Delsarte–Yudin bounds for 95 particles on the sphere S² with the Riesz repulsion 1/r⁴

N = 95 classical particles lie on the unit sphere in ℝ³, and r is the chord between two. The energy E sums 1/r⁴ over all 4465 pairs, and E₀ is its minimum.

Bounds are rounded outwards (lower ones down, upper ones up). Gaps come from the printed bounds, and shares of the gap are rounded so that they add up.

With t = x·y = 1 − r²/2, a pair has f(t) = 1/(2 − 2t)². The zonal polynomials of S² are P₁ = t, P₂ = (3t² − 1)/2, P₃ = (5t³ − 3t)/2, P₄ = (35t⁴ − 30t² + 3)/8, P₅ = (63t⁵ − 70t³ + 15t)/8, P₆ = (231t⁶ − 315t⁴ + 105t² − 5)/16, P₇ = (429t⁷ − 693t⁵ + 315t³ − 35t)/16, … By the addition theorem, each structure factor S_k = 1 + (2/95) Σ_pairs P_k(t) is a sum of squares. For h = Σ c_k P_k,
E = 4512.5 c₀ − 47.5 h(1) + Σ_pairs (f − h) + 47.5 Σ_(k≥1) c_k S_k,
so E₀ ≥ 4512.5 c₀ − 47.5 h(1) if h ≤ f and c₁, c₂, … ≥ 0.

Where should h touch f? The uniform moments are ⟨t^j⟩ = 0, 1/3, 0, 1/5, 0, 1/7, 0, 1/9, 0, … If S₁ to S_m vanished, a particle's 94 partners would have Σ t^j = 95⟨t^j⟩ − 1 = −1, 92/3, −1, 18, −1, 88/7, −1, 86/9, −1, … up to j = m. Rule m, the Gauss or Radau quadrature for these sums, puts w partners at each root t of a polynomial. As f's derivatives are nonnegative, its Hermite interpolant there is an h ≤ f. Each has c_k ≥ 0, and proves E₀ ≥ 47.5 Σ w f. The last column is the rule's own 1 + Σ w P_(m+1)(t), which no real configuration can make negative. The table skips some m, and its entries are calculated from the unrounded t and w.
m | polynomial | t (w) | f(t) | lower bound | S_(m+1)
1 | 94t + 1 | −0.011 (94) | 0.2448 | 1092 | −46
2 | (t + 1)(279t − 89) | −1 (23.49), 0.319 (70.51) | 0.06250, 0.5391 | 1875 | −51
3 | 273t² + 6t − 89 | −0.582 (46.97), 0.560 (47.03) | 0.09988, 1.292 | 3108 | −35
4 | (t + 1)(445t² − 166t − 89) | −1 (10.43), −0.298 (48.13), 0.671 (35.43) | 0.06250, 0.1484, 2.311 | 4259 | −37
6 | (t + 1)(581t³ − 225t² − 249t + 45) | −1 (5.86), −0.581 (30.85), 0.166 (36.43), 0.801 (20.85) | 0.06250, 0.1001, 0.3598, 6.341 | 7066 | −30
7 | 553t⁴ + 28t³ − 462t² − 12t + 45 | −0.863 (16.3), −0.349 (30.57), 0.323 (30.59), 0.839 (16.53) | 0.07203, 0.1374, 0.5447, 9.589 | 8577 | −25
12 | degree 7 | −1 (1.9), −0.857 (11.12), −0.548 (17.71), −0.136 (20.8), 0.299 (19.8), 0.671 (14.97), 0.911 (7.7) | 0.06250, 0.07250, 0.1043, 0.1938, 0.5084, 2.304, 31.83 | 14077 | −18
16 | degree 9 | −1 (1.09), −0.917 (6.55), …, 0.496 (13.61), 0.750 (10.32), 0.924 (6.04) | 0.06250, 0.06805, …, 0.9844, 4.001, 42.74 | 15422 | −4.5
17 | degree 9 | −0.974 (3.18), −0.863 (7.26), …, 0.505 (13.19), 0.752 (10.13), 0.924 (6) | 0.06417, 0.07200, …, 1.019, 4.077, 43.00 | 15445 | 6.9
At m = 18, the rule has a root outside (−1, 1). Rule 17 has S₁₉ = 18, S₂₀ = −6.8, S₂₁ = −5.4, S₂₂ = 2.4, S₂₃ = −1.9.

For an explicit h of degree 6, round the nodes to −1, −0.6, −0.6, 0.2, 0.2, 0.8, 0.8 (doubled where h is tangent). Calculated unrounded and shown to 5 decimals, f's divided differences are
order 0: 0.0625, 0.09766, 0.09766, 0.39063, 0.39063, 6.25, 6.25
order 1: 0.08789, 0.12207, 0.36621, 0.97656, 9.76563, 62.5
order 2: 0.08545, 0.30518, 0.76294, 14.64844, 87.89063
order 3: 0.18311, 0.5722, 9.91821, 122.07031
order 4: 0.32425, 6.67572, 80.10864
order 5: 3.52859, 52.45209
order 6: 27.17972
h = 0.0625 + 0.08789(t + 1) + 0.08545(t + 1)(t + 0.6) + 0.18311(t + 1)(t + 0.6)² + 0.32425(t + 1)(t + 0.6)²(t − 0.2) + 3.52859(t + 1)(t + 0.6)²(t − 0.2)² + 27.17972(t + 1)(t + 0.6)²(t − 0.2)²(t − 0.8)
= −0.01807 + 2.40356t + 1.83945t² − 17.06696t³ − 12.89368t⁴ + 30.70831t⁵ + 27.17972t⁶
= 1.89916 + 5.3241 P₁ + 6.80121 P₂ + 6.82136 P₃ + 5.52447 P₄ + 3.89947 P₅ + 1.88258 P₆.
Here f − h = (t + 1)(t + 0.6)²(t − 0.2)²(t − 0.8)² f⁽⁷⁾(ξ)/5040 ≥ 0, h(1) = 32.152 and E₀ ≥ 7042.

Rule 17 violates S₂₀ ≥ 0. Linear programs go further, with h ≤ f proved in interval arithmetic.
degree | k > 17 held at S_k ≈ 0 | nearest shells t (w) with w ≥ 0.01, uncertified | lower bound | next S_k ≤ −0.002 (k ≤ 44) | seconds
20 | 20 | 0.506 (13.14), 0.753 (10.12), 0.924 (6) | 15446 | S₂₁ = −12 | 0.1
21 | 20, 21 | 0.508 (12.94), 0.753 (10.07), 0.924 (5.99) | 15450 | S₂₂ = −11 | 0.1
22 | 20, 21, 22 | 0.514 (12.48), 0.754 (9.98), 0.924 (5.98) | 15456 | S₂₃ = −11 | 0.1
23 | 20, 21, 22, 23 | 0.526 (11.15), 0.755 (9.84), 0.924 (5.97) | 15463 | S₂₄ = −10 | 0.1
44 | 20, 21, 22, 23, 24, 25, 26, 27, 28, 29, 33, 34, 35, 39, 40, 41, 42, 43, 44 | 0.712 (5.41), 0.778 (5.49), 0.924 (5.87) | 15502 | – | 0.4

The best of 1000 numerical descents has, numerically, the point group C2, 48 kinds of site and the Delaunay coordinations 5 (×12), 6 (×83), with t from −1 to 0.935. Its verified energy gives 15502 ≤ E₀ ≤ 15708. Relative to the upper bound, the gap is 93% at degree 1, 88% at 2, 80% at 3, 73% at 4, 55% at 6, 45% at 7, 10% at 12, 1.8% at 16, 1.7% at 17, 1.7% at 20, 1.6% at 21, 1.6% at 22, 1.6% at 23 and 1.3% at 44.

Of the remaining gap of 206, Σ (f − h) supplies 47.8% (all shares are uncertified, and from unrounded values). Here the trial's pairs are assigned to the relaxed optimum's nearest shell in t, for the first 7 of 19:
r | partners, relaxed | partners, trial | share of gap
0.389 | 5.87 | 5.87 | 44.0%
0.666 | 5.49 | 5.56 | 2.8%
0.759 | 5.41 | 5.6 | 0.4%
0.986 | 8.96 | 7.81 | 0.1%
1.058 | 3.11 | 3.68 | under 0.1%
1.124 | 2.66 | 3.87 | under 0.1%
1.272 | 10.0 | 7.52 | under 0.1%
The S_k supply 52.2%, with 23.4% from those that the next table leaves out. Forbidding P_k at degree 44 adds the last column to the relative gap. A 0 means zero within the solvers' tolerance.
k | c_k | relaxed S_k | trial S_k | share of gap | loss
1 | 19.5 | 0 | 1.5×10⁻⁸ | under 0.1% | 96%
2 | 28.8 | 0 | 0.00022 | 0.2% | 90%
13 | 6.24 | 0 | 0.044 | 6.4% | 7.6%
15 | 1.93 | 0 | 0.016 | 0.7% | 2.2%
16 | 0.816 | 0 | 0.35 | 6.6% | 0.51%
17 | 0.212 | 0 | 2.8 | 13.6% | 0.013%
18 | 0 | 15 | 9.2 | 0% | 0
19 | 0 | 0.54 | 1.4 | 0% | 0
20 | 0.121 | 0 | 0.47 | 1.3% | 0.17%

No slack term can exceed the gap, so a ground state has every r ≥ 0.22 (by interval bounds on the last f − h; the trial's least is 0.360) and S₁ ≤ 206/(47.5c₁) ≤ 0.23, or |Σx| ≤ 4.7.